19 + 6 unequal charges on the sphere S² with the Coulomb repulsion 1/r

25 classical particles lie on the unit sphere in ℝ³: 19 of kind A with charge q = 1 and 6 of kind B with charge q = 6. A pair at chord distance r has the energy qq′ times 1/r. Enclose the lowest total energy E₀.

Bounds are rounded outwards (lower ones down, upper ones up). Unless stated otherwise, gaps come from the printed bounds, and shares of the gap are rounded so that they add up.

With t = x·y = 1 − r²/2, two unit charges have f(t) = 1/(2 − 2t)^(1/2). The zonal polynomials of S² are P₁ = t, P₂ = (3t² − 1)/2, P₃ = (5t³ − 3t)/2, P₄ = (35t⁴ − 30t² + 3)/8, … By the addition theorem, Σ_ij z_i z_j P_k(t_ij) ≥ 0 for any weights z.

First take z = q. Then any h = Σ c_k P_k ≤ f with c₁, c₂, … ≥ 0 gives E₀ ≥ [3025c₀ − 235h(1)]/2, as Σq = 55 and Σq² = 235. That is the Delsarte–Yudin problem for M = 605/47 ≈ 12.872 equal particles. If their low multipoles vanished, a particle's partners would have Σ t^j = M⟨t^j⟩ − 1, with the uniform average ⟨t^j⟩, that is −1, 3.2908, −1, 1.5745, −1, 0.8389, … The best h of degree m touches f at the nodes t of their Gauss or Radau rule, with weights w, and proves 117.5 Σ w f. The table uses the unrounded t and w.
m | t (w) | f(t) | lower bound
1 | −0.084 (11.87) | 0.6791 | 947
2 | −1 (2.89), 0.211 (8.98) | 0.5000, 0.7959 | 1009.7
3 | −0.633 (5.61), 0.408 (6.26) | 0.5533, 0.9188 | 1040.7
4 | −1 (1.14), −0.423 (5.52), 0.473 (5.22) | 0.5000, 0.5929, 0.9743 | 1048.4
5 | −0.906 (1.81), −0.353 (5.06), 0.484 (5.01) | 0.5122, 0.6079, 0.9848 | 1049.3

A single h touches f at the same t for all pairs, whatever their charges. Instead give pairs of the kinds a and b their own h_ab = c_ab + Σ G_k[a, b] P_k ≤ f. If the matrices G_k are positive semidefinite, each multipole term T_k = ½ Σ_ij q_i q_j G_k[a_i, a_j] P_k(t_ij) is nonnegative, and E is a constant plus Σ_pairs qq′(f − h_ab) + Σ T_k. A certificate of degree 4, checked in interval arithmetic, is
h_AA = 0.85119 + 0.6395 P₁ + 0.4354 P₂ + 0.2855 P₃ + 0.1384 P₄
h_AB = 0.84089 + 0.5541 P₁ + 0.317 P₂ + 0.1495 P₃ + 0.0457 P₄
h_BB = 0.81489 + 0.4802 P₁ + 0.2308 P₂ + 0.0806 P₃ + 0.0151 P₄
The G_k pass an exact positivity test, with determinants 6.1×10⁻⁵, 1.3×10⁻⁶, 0.00066, 1.4×10⁻⁶. The constant is qq′c_ab for each pair, less ½q² Σ_k G_k[a, a] for each particle:
E₀ ≥ 171 × 0.85119 + 684 × 0.84089 + 540 × 0.81489 − 9.5 × 1.4988 − 108 × 0.8067 = 1059.40065.

Semidefinite programs give the best certificates. The middle columns are the dual optimum's nearest shell with at least 0.05 partners, as t (partners), and are uncertified.
degree | A around A | A around B | B around B | lower bound | seconds
1 | 0.04 (18) | −0.055 (19) | −0.16 (5) | 948 | 0.05
2 | 0.383 (14.84) | 0.25 (13.51) | 0.091 (4.03) | 1013.0 | 0.07
4 | 0.725 (8.2) | 0.519 (7.38) | 0.26 (3) | 1059.5 | 0.1
6 | 0.818 (4.61) | 0.569 (7.48) | 0.229 (2.8) | 1067.62 | 0.2
8 | 0.844 (2.64) | 0.618 (7.64) | 0.262 (1.3) | 1070.71 | 0.2
13 | 0.843 (2.32) | 0.634 (7.41) | 0.269 (0.75) | 1071.284 | 0.4
22 | 0.843 (2.31) | 0.634 (7.39) | 0.266 (0.78) | 1071.290 | 0.8

The best of 800 numerical descents (point group C1) has its nearest pairs in these ranges (up to four in a row).
pairs | t (partners) | energy of all such pairs
A around A | 0.87 to 0.74 (2.63), 0.54 to 0.29 (3.37), 0.16 to −0.26 (6.42), −0.32 to −0.99 (5.58) | 144.6875
A around B | 0.68 to 0.59 (6.67), 0.44 to 0.4 (0.33), 0.34 to 0.07 (2.83), −0.13 (0.17) | 563.1693
B around B | 0.32 to 0.26 (1), −0.03 to −0.16 (3), −0.95 to −0.97 (1) | 363.9189
So 1071.290 ≤ E₀ ≤ 1071.776. Relative to the correlation energy (the 323.2 saved over random positions), the gap is 7.0% with a single h of degree 5, and with matrices 38% at degree 1, 18% at 2, 3.8% at 4, 1.3% at 6, 0.33% at 8, 0.15% at 13 and 0.15% at 22.

From unrounded values, the last gap comes from f − h on AB pairs (23%), f − h on AA pairs (13%), T₁ (9%), T₈ (9%) and other terms, each no larger (46% in all). In the degree-22 certificate, the top eigenvectors of G₁, G₂, …, times the charges, weight a B 4.86, 3.83, 2.7, 1.55, 0.47, −0.46, −1.14, −1.43 times as much as an A, against the charge ratio 6.